Slowest relaxation of a stirred mixture of 3 species

N particles react by
2A ⇌ A + B, k = 3 forward, 1 back
2A ⇌ A + C, k = 1 forward, 1 back
2A ⇌ 2B, k = 9 forward, 1 back
2B ⇌ 2C, k = 1 forward, 9 back
at rates k·nn′/N, or k·n(n − 1)/N for like reactants. Bound the master equation's least nonzero decay rate Δ, over all compositions, as N → ∞.

All bounds are rounded outwards (lower ones down, upper ones up). The percentage width comes from the printed bounds.

Write dp/dt = −Hp/N. Detailed balance holds at A:B:C = 1:3:1, so H is similar to a sum of positive terms hᵢⱼ, one for each pair of particles. Two particles: H = [[26,−1,−1,−2,0], [−6,1,0,0,0], [−2,0,1,0,0], [−18,0,0,4,−18], [0,0,0,−2,18]] on AA,AB,AC,BB,CC; and H = 0 on any other pair. So a pair term has norm at most 28.055.

Upper bounds. The fractions obey a′ = −22a² + ab + ac + 2b², b′ = 21a² − ab − 4b² + 18c², c′ = a² − ac + 2b² − 18c². Near an equilibrium, linear observables are eigenfunctions up to an error of order 1/√N, so each nonzero eigenvalue x of the linearized dynamics is at least Δ. Its matrix is minus the Jacobian. For example, by composition A:B:C,
1:3:1 has [[40,−13,−1], [−39,25,−36], [−1,−12,37]]/5, x(5x² − 102x + 493) = 0, so Δ ≤ (51 − 2√34)/5 ≤ 7.868.

Lower bounds. H² sums products of pair terms that coincide (≥ 0), share one particle (T) or are disjoint (R ≥ 0). If T + tR ≥ κH for n particles and some fixed t, averaging over the n-subsets of N particles gives T + tR(n − 3)/(N − 3) ≥ κH(N − 2)/(n − 2). For large N the left side is at most H², so Δ ≥ κ/(n − 2). For n = 3, κ is the least generalized eigenvalue away from the zero mode. On the class of connected states on which H acts:
AAA,AAB,AAC,ABB,ABC,ACC,BBB,BBC,BCC,CCC: H = [[78,−2,−2,−2,0,0,0,0,0,0], [−18,28,0,−2,−1,0,−6,0,0,0], [−6,0,28,0,−1,−2,0,−2,0,0], [−54,−6,0,6,0,−18,0,0,0,0], [0,−2,−6,0,2,0,0,0,0,0], [0,0,−2,−2,0,20,0,0,0,0], [0,−18,0,0,0,0,12,0,−18,0], [0,0,−18,0,0,0,0,4,0,−54], [0,0,0,0,0,0,−6,0,18,0], [0,0,0,0,0,0,0,−2,0,54]], T = [[4080,−146,−158,−104,4,4,12,4,0,0], [−1314,208,30,10,−3,36,−60,0,72,0], [−474,10,116,12,−3,−42,0,−4,0,0], [−2808,30,108,90,0,−72,0,0,0,0], [72,−6,−18,0,2,0,0,0,0,0], [12,12,−42,−8,0,74,0,0,0,0], [324,−180,0,0,0,0,96,0,−144,0], [108,0,−36,0,0,0,0,72,0,−1944], [0,72,0,0,0,0,−48,0,72,0], [0,0,0,0,0,0,0,−72,0,1944]], (κ − 36)(127κ⁸ − 9022κ⁷ + 135450κ⁶ − 639784κ⁵ − 143297κ⁴ + 6878670κ³ − 9335296κ² − 3054384κ + 5256576) = 0, κ = −2.967
That proves nothing.

Lower bounds on Δ as n grows. Knabe's version uses only the n-particle gap ε and the pair term's norm, and the other columns are κ/(n − 2):
n | largest matrix | gap ε of H ≥ | Knabe (ε − 28.055)/(n − 2) | t = 0 | t = 1 | t = 100 | seconds
3 | 10 | 0.6684 | none | fails (≈ −3.0) | fails (≈ −3.0) | fails (≈ −3.0) | 0.01
4 | 15 | 1.578 | none | fails (≈ −1.1) | fails (≈ −0.68) | 1.31 | 0.02
5 | 21 | 2.719 | none | fails (≈ −0.61) | 0.102 | 7.38 | 0.02
7 | 36 | 5.826 | none | fails (≈ −0.11) | 0.786 | 7.76 | 0.02
10 | 66 | 12.6 | none | 0.174 | 1.37 | 7.822 | 0.03
15 | 136 | 29.53 | 0.113 | 0.356 | 2.16 | 7.843 | 0.08
25 | 351 | 84.58 | 2.45 | 0.463 | 3.61 | 7.854 | 0.6

So 7.854 ≤ Δ ≤ 7.868, a width of 0.18% of the upper bound. A worst state (uncertified) at n = 25, t = 100 has mean composition 21:58:21%, against 20:60:20% for the best equilibrium above.